Staging in an intercalation compound, with V₂, V₃, V₄, V₅ and μ

Each gallery of an infinite layered host is empty or full, n = 0 or 1, and full galleries must be at least 2 apart. The energy is the sum over i of w = V₂nᵢ₋₂nᵢ + V₃nᵢ₋₃nᵢ + V₄nᵢ₋₄nᵢ + V₅nᵢ₋₅nᵢ − μnᵢ. Bound the least energy per gallery, E₀, over all sequences, for (V₂, V₃, V₄, V₅, μ) = (5, 2, 2, 3, 3), (1, 1, 1, −1, 1) and (2, −1, −2, −2, 6).

A sequence is a walk v → v′ on 13 states, the last five symbols, and w(x) is the cost of appending x, with × if that is forbidden. For any function u, u(v′) − u(v) telescopes, so E₀ ≥ min [w + u(v′) − u(v)] over all steps. Any cycle's mean cost is an upper bound, and the best u reaches the minimum mean cycle.

For (5, 2, 2, 3, 3), no step is cheaper than appending 1 to 00000, so E₀ ≥ −3. Howard's policy iteration chooses one step p from each state, at first the cheapest. It keeps the best cycle, reroutes the states that miss it, and solves u(v) = w − (cycle mean) + u(v′) along p. The next round takes the steps of least w + u(v′). The table gives each round's p, after rerouting, and its u.

v | w(0) | w(1) | p₁ | u₁ | p₂ | u₂ | p₃ | u₃
00000 | 0 | −3 | 1 | −2 | 1 | −2 | 1 | 0
00001 | 0 | × | 0 | 2/3 | 0 | 2/3 | 0 | 5/2
00010 | 0 | 2 | 0 | 1/3 | 0 | 1/3 | 0 | 2
00100 | 0 | −1 | 1 | 0 | 1 | 0 | 0 | 3/2
00101 | 0 | × | 0 | 1 | 0 | −1/3 | 0 | 5/2
01000 | 0 | −1 | 1 | 0 | 0 | −4/3 | 0 | 1
01001 | 0 | × | 0 | 2/3 | 0 | 2/3 | 0 | 5/2
01010 | 0 | 4 | 0 | 2/3 | 0 | −2/3 | 0 | 2
10000 | 0 | 0 | 0 | −5/3 | 0 | −5/3 | 0 | 1/2
10001 | 0 | × | 0 | 2/3 | 0 | 2/3 | 0 | 5/2
10010 | 0 | 5 | 0 | 1/3 | 0 | 1/3 | 0 | 2
10100 | 0 | 2 | 0 | 1/3 | 0 | −1 | 0 | 3/2
10101 | 0 | × | 0 | 1 | 0 | −1/3 | 0 | 5/2

Gaps are relative to the full range of the energy per gallery, from the minimum to the maximum mean cycle, 5/2.
Round 1: repeating (100) gives E₀ ≤ −1/3. The worst step, 01000 → 10000, gives E₀ ≥ −5/3, a gap of 53%.
Round 2: repeating (100) gives E₀ ≤ −1/3. The worst step, 00100 → 01000, gives E₀ ≥ −4/3, a gap of 40%.
Round 3: repeating (100000) gives E₀ ≤ −1/2. Take u = u₃. Then no excess Δ = w + u(v′) − u(v) + 1/2 is negative:

v | u | Δ(0) | Δ(1)
00000 | 0 | 1/2 | 0
00001 | 5/2 | 0 | ×
00010 | 2 | 0 | 3
00100 | 3/2 | 0 | 1/2
00101 | 5/2 | 0 | ×
01000 | 1 | 0 | 1
01001 | 5/2 | 0 | ×
01010 | 2 | 0 | 5
10000 | 1/2 | 0 | 5/2
10001 | 5/2 | 0 | ×
10010 | 2 | 0 | 6
10100 | 3/2 | 0 | 7/2
10101 | 5/2 | 0 | ×

Δ vanishes along 00001 → 00010 → 00100 → 01000 → 10000 → 00000 → 00001, which repeats (000001), which is stage 6, so E₀ = −μ/6 = −1/2. No other cycle ties. A cheapest fault, …(000001) 0000001 (000001)…, pays 1/2 on 00000 → 00000. Now vary μ alone. As E₀ is concave, certificates at the crossings and limits (not shown) prove the whole table.

a ground state | E₀ | range
(0) | 0 | μ ≤ 0
(000001) | −μ/6 | 0 ≤ μ ≤ 4
(001) | (2 − μ)/3 | 4 ≤ μ ≤ 17
(01) | (7 − μ)/2 | μ ≥ 17

For (1, 1, 1, −1, 1), no step is cheaper than appending 1 to 10000, so E₀ ≥ −1 − 1 = −2.

v | w(0) | w(1) | p₁ | u₁
00000 | 0 | −1 | 1 | −3/5
00001 | 0 | × | 0 | 0
00010 | 0 | 0 | 0 | −2/5
00100 | 0 | 0 | 0 | −4/5
00101 | 0 | × | 0 | 0
01000 | 0 | 0 | 0 | −6/5
01001 | 0 | × | 0 | −1/5
01010 | 0 | 1 | 0 | −2/5
10000 | 0 | −2 | 1 | −8/5
10001 | 0 | × | 0 | 0
10010 | 0 | −1 | 1 | −3/5
10100 | 0 | −1 | 0 | −4/5
10101 | 0 | × | 0 | 0

Round 1: repeating (00001) gives E₀ ≤ −2/5. Take u = u₁. Then no excess Δ = w + u(v′) − u(v) + 2/5 is negative:

v | u | Δ(0) | Δ(1)
00000 | −3/5 | 2/5 | 0
00001 | 0 | 0 | ×
00010 | −2/5 | 0 | 4/5
00100 | −4/5 | 0 | 1
00101 | 0 | 0 | ×
01000 | −6/5 | 0 | 8/5
01001 | −1/5 | 0 | ×
01010 | −2/5 | 0 | 9/5
10000 | −8/5 | 7/5 | 0
10001 | 0 | 0 | ×
10010 | −3/5 | 1/5 | 0
10100 | −4/5 | 0 | 0
10101 | 0 | 0 | ×

Δ vanishes along 00001 → 00010 → 00100 → 01000 → 10000 → 00001, which repeats (00001), which is stage 5, so E₀ = (V₅ − μ)/5 = −2/5. The only other such cycle, (00101), shares no state with it, so there is no residual entropy. Now vary μ alone.

a ground state | E₀ | range
(0) | 0 | μ ≤ −1
(00001) | (−1 − μ)/5 | −1 ≤ μ ≤ 1
(00101) | −2μ/5 | 1 ≤ μ ≤ 10
(01) | (2 − μ)/2 | μ ≥ 10

For (2, −1, −2, −2, 6), no step is cheaper than appending 1 to 10100, so E₀ ≥ −1 − 2 − 6 = −9.

v | w(0) | w(1) | p₁ | u₁
00000 | 0 | −6 | 1 | 2
00001 | 0 | × | 0 | 5
00010 | 0 | −4 | 1 | 2
00100 | 0 | −7 | 1 | −1
00101 | 0 | × | 0 | 3
01000 | 0 | −8 | 1 | 0
01001 | 0 | × | 0 | 3
01010 | 0 | −6 | 1 | 0
10000 | 0 | −8 | 1 | 0
10001 | 0 | × | 0 | 5
10010 | 0 | −6 | 1 | 0
10100 | 0 | −9 | 1 | −3
10101 | 0 | × | 0 | 3

Round 1: repeating (10) gives E₀ ≤ −3. Take u = u₁. Then no excess Δ = w + u(v′) − u(v) + 3 is negative:

v | u | Δ(0) | Δ(1)
00000 | 2 | 3 | 0
00001 | 5 | 0 | ×
00010 | 2 | 0 | 0
00100 | −1 | 4 | 0
00101 | 3 | 0 | ×
01000 | 0 | 3 | 0
01001 | 3 | 0 | ×
01010 | 0 | 0 | 0
10000 | 0 | 5 | 0
10001 | 5 | 0 | ×
10010 | 0 | 2 | 0
10100 | −3 | 6 | 0
10101 | 3 | 0 | ×

Δ vanishes along 10101 → 01010 → 10101, which repeats (01), which is stage 2, so E₀ = (V₂ + V₄ − μ)/2 = −3. Other cycles, such as (00101), have no excess either. In all, 7 steps on 6 states lie on such cycles. The largest eigenvalue of their adjacency matrix is the root 1.2365 of x⁵ − x³ − 1, whose logarithm, 0.212, is the residual entropy per gallery. Now vary μ alone.

a ground state | E₀ | range
(0) | 0 | μ ≤ −2
(0001) | (−2 − μ)/4 | −2 ≤ μ ≤ −2/3
(00101) | (−3 − 2μ)/5 | −2/3 ≤ μ ≤ 6
(01) | −μ/2 | μ ≥ 6